A lower bound worked in full for H₂NCl⁺ with N–Cl at 2.7 Å, (3e, 3o)

The model geometry is planar C2v, with these bond lengths in Å: N–Cl 1.60; each N–H 1.03. Angle: H1–N–H2 121°. From there N–Cl is set to 2.7 Å, the pieces moving rigidly. H is the Coulomb Hamiltonian of 3 electrons in the 3 natural orbitals of a ²B₁ CASSCF/cc-pVDZ solution, with 11 inner orbitals (6 a₁, 2 b₁, 3 b₂) kept full.

Orbitals (C2v labels; main atomic weights):
1 (a₁): σ(N–Cl); N 2p 49%, Cl 3p 41%
2 (b₁): N 2pπ
3 (a₁): σ*(N–Cl); Cl 3p 58%, N 2p 34%

With E_pq = Σ_σ a†_pσ a_qσ, and leaving out the constant energy of the nuclei and inner orbitals, H = Σ h_pq E_pq + ½ Σ (pq|rs)(E_pq E_rs − δ_qr E_ps). The integrals below, rounded to whole millihartrees (mEh), define this finite model, whose lower bounds say nothing about the continuum. Those not related to them by permutation symmetry are zero.
h₁₁ = −1632, h₂₂ = −1783, h₃₃ = −1438, h₁₃ = −352
(11|11) = 449, (22|22) = 727, (33|33) = 449, (11|22) = 452, (11|33) = 438, (22|33) = 411
(12|12) = 27, (13|13) = 205, (23|23) = 24
(11|13) = 85, (12|23) = 25, (13|22) = 225, (13|33) = 34

Enclose its lowest doublet energy E by a trial state and a certificate short enough to check.

Energy bounds are rounded outwards (lower ones down, upper ones up), and floors on eigenvalues and the certificate's constant are rounded down. Gaps come from the printed energies.

The determinant Φ with occupations |210⟩ has E₀ = 2h₁₁ + h₂₂ + (11|11) + 2(11|22) − (12|12) = −3721. These orthogonal functions have its spin:
E₃₁²Φ/2, with coupling to Φ (13|13) = 205, lies −2h₁₁ + 2h₃₃ − (11|11) + (33|33) − 2(11|22) + 2(22|33) + (12|12) − (23|23) = 309 above it
E₂₁E₃₂Φ, with squared norm 2 and coupling to Φ −h₁₃ − (11|13) + 2(12|23) − (13|22) = 92
On Φ and these, H − E₀ has the lower triangle [0; 205, 309; 92, 68, 163]. The coefficients 1, −0.46, −0.16 give E ≤ −3721 − 138.4732/1.2628 ≤ −3830.65. Full CI, which is numerically exact, gives E ≤ −3838.946, so the correlation energy E₀ − E is 117.946 mEh.

On 3 electrons, H is a sum over pairs of K = (h + h′)/2 + v, where h and h′ act on the pair's two electrons and v is their repulsion. A doublet has on average 1.5 singlet and 1.5 triplet pairs. Each costs at least K's lowest eigenvalue for its spin (the D condition). The normalized pair 11 has 2×(−1632)/2 + 449 = −1183.0, and 12 has (−1632 − 1783)/2 + 452 ± 27. Here are K's blocks, as rounded lower triangles, each with a floor on its eigenvalues that was proved by exact elimination.
Singlet 11, 13, 22, 33: [−1183.0; −128.7, −892.0; 27.0, 35.4, −1056.0; 205.0, −200.8, 24.0, −989.0] ≥ −1313.3
Singlet 12, 23: [−1228.5; 74.0, −1175.5] ≥ −1280.7
Triplet 12, 23: [−1282.5; −24.0, −1223.5] ≥ −1291.1
Triplet 13: −1302.0
So E ≥ −1.5×1313.3 − 1.5×1302.0 ≥ −3923.0, a gap of 71% of the correlation energy.

Holes give the Q condition. The full shell has the Fock elements F₁₁ = −1632 + 449 + 2×452 − 27 + 2×438 − 205 = 365, F₂₂ = −1783 + 727 + 2×452 − 27 + 2×411 − 24 = 619, F₃₃ = −1438 + 449 + 2×438 − 205 + 2×411 − 24 = 480 and F₁₃ = 192, and the energy tr(h + F) = −3389. Its 3 holes have −F for h and the same repulsion, and form 1.5 singlet and 1.5 triplet pairs.
Singlet 11, 13, 22, 33: [84.0; −15.6, 220.5; 27.0, 35.4, 108.0; 205.0, −87.7, 24.0, −31.0] ≥ −195.7
Singlet 12, 23: [−13.0; 154.0, −114.5] ≥ −225.9
Triplet 12, 23: [−67.0; −104.0, −162.5] ≥ −229.2
Triplet 13: −189.5
So E ≥ −3389 − 1.5×225.9 − 1.5×229.2 ≥ −4071.7, a gap of 197%.

Subtracting squares first does better. Let γ_pq = ⟨E_pq⟩ and Γ_pq,rs = Σ_στ ⟨a†_pσ a†_qτ a_sτ a_rσ⟩ = Γ_qp,sr = Γ_rs,pq in a real state, so that ⟨H⟩ = Σ h_pq γ_pq + ½ Σ (pr|qs) Γ_pq,rs. ‖B‖² is ⟨B†B⟩ summed over any spin components, and P†_pq = a†_p↑a†_q↓ + a†_q↑a†_p↓ (one term if p = q).
s₁ = ‖P†₁₁ + 0.52P†₃₃ − 0.43P†₁₃‖² = 1.6402 − 1.1849γ₁₁ − 0.4553γ₃₃ + 1.3072γ₁₃ + 0.5Γ₁₁,₁₁ + 0.1849Γ₁₃,₁₃ + 0.1849Γ₁₃,₃₁ + 0.1352Γ₃₃,₃₃ − 0.86Γ₁₁,₁₃ + 0.52Γ₁₁,₃₃ − 0.4472Γ₁₃,₃₃
s₂ = ‖P†₁₃ + 0.33P†₁₁ + 0.18P†₃₃‖² = 2.1413 − 1.1089γ₁₁ − 1.0324γ₃₃ − 1.02γ₁₃ + 0.05445Γ₁₁,₁₁ + Γ₁₃,₁₃ + Γ₁₃,₃₁ + 0.0162Γ₃₃,₃₃ + 0.66Γ₁₁,₁₃ + 0.0594Γ₁₁,₃₃ + 0.36Γ₁₃,₃₃
s₃ = ‖P†₁₂ + 0.51P†₂₃‖² = 2.5202 − γ₁₁ − 1.2601γ₂₂ − 0.2601γ₃₃ − 1.02γ₁₃ + Γ₁₂,₁₂ + Γ₁₂,₂₁ + 0.2601Γ₂₃,₂₃ + 0.2601Γ₂₃,₃₂ + 1.02Γ₁₂,₂₃ + 1.02Γ₁₂,₃₂

In ⟨H⟩ − 130.1s₁ − 46.2s₂ − 26.4s₃, these coefficients change:
constant: −1.6402×130.1 − 2.1413×46.2 − 2.5202×26.4 ≥ −378.86
γ₁₁: −1632 + 1.1849×130.1 + 1.1089×46.2 + 26.4 ≈ −1400.21
γ₂₂: −1783 + 1.2601×26.4 ≈ −1749.73
γ₃₃: −1438 + 0.4553×130.1 + 1.0324×46.2 + 0.2601×26.4 ≈ −1324.2
γ₁₃: −704 − 1.3072×130.1 + 1.02×46.2 + 1.02×26.4 ≈ −800.01
Γ₁₁,₁₁: 224.5 − 0.5×130.1 − 0.05445×46.2 ≈ 156.93
Γ₁₂,₁₂: 452 − 26.4 = 425.6
Γ₁₂,₂₁: 27 − 26.4 = 0.6
Γ₁₃,₁₃: 438 − 0.1849×130.1 − 46.2 ≈ 367.74
Γ₁₃,₃₁: 205 − 0.1849×130.1 − 46.2 ≈ 134.74
Γ₂₃,₂₃: 411 − 0.2601×26.4 ≈ 404.13
Γ₂₃,₃₂: 24 − 0.2601×26.4 ≈ 17.13
Γ₃₃,₃₃: 224.5 − 0.1352×130.1 − 0.0162×46.2 ≈ 206.16
Γ₁₁,₁₃: 170 + 0.86×130.1 − 0.66×46.2 ≈ 251.39
Γ₁₁,₃₃: 205 − 0.52×130.1 − 0.0594×46.2 ≈ 134.6
Γ₁₂,₂₃: 50 − 1.02×26.4 ≈ 23.07
Γ₁₂,₃₂: 450 − 1.02×26.4 ≈ 423.07
Γ₁₃,₃₃: 68 + 0.4472×130.1 − 0.36×46.2 ≈ 109.55
Sharing each, unrounded, among its equal moments gives new integrals, and a new K.
Singlet 11, 13, 22, 33: [−1086.34; −105.09, −859.72; 27.00, 35.36, −1022.73; 134.60, −205.39, 24.00, −911.88] ≥ −1160.64
Singlet 12, 23: [−1148.77; 23.07, −1115.70] ≥ −1160.63
Triplet 12, 23: [−1149.97; 0.00, −1149.97] ≥ −1149.98
Triplet 13: at least −1129.21
So E ≥ −378.86 − 1.5×1160.64 − 1.5×1149.98 = −3844.79, a gap of 5.0%, and with the short trial state −3844.79 ≤ E ≤ −3830.65.

What each square buys, with the weights optimized afresh each time:
square | E ≥ with those up to it | E ≥ with all but it
s₁ | −3876.5 | −3906.4
s₂ | −3857.2 | −3867.3
s₃ | −3844.8 | −3857.2

A semidefinite program over all squares of aa, a†a† and a†a (DQG) certifies −3843.01 (a gap of 3.4%, in 0.01 s). Adding T1 and T2′, the sums of two squares of cubic operators whose three-electron terms cancel, gives −3838.947 (exact but for rounding).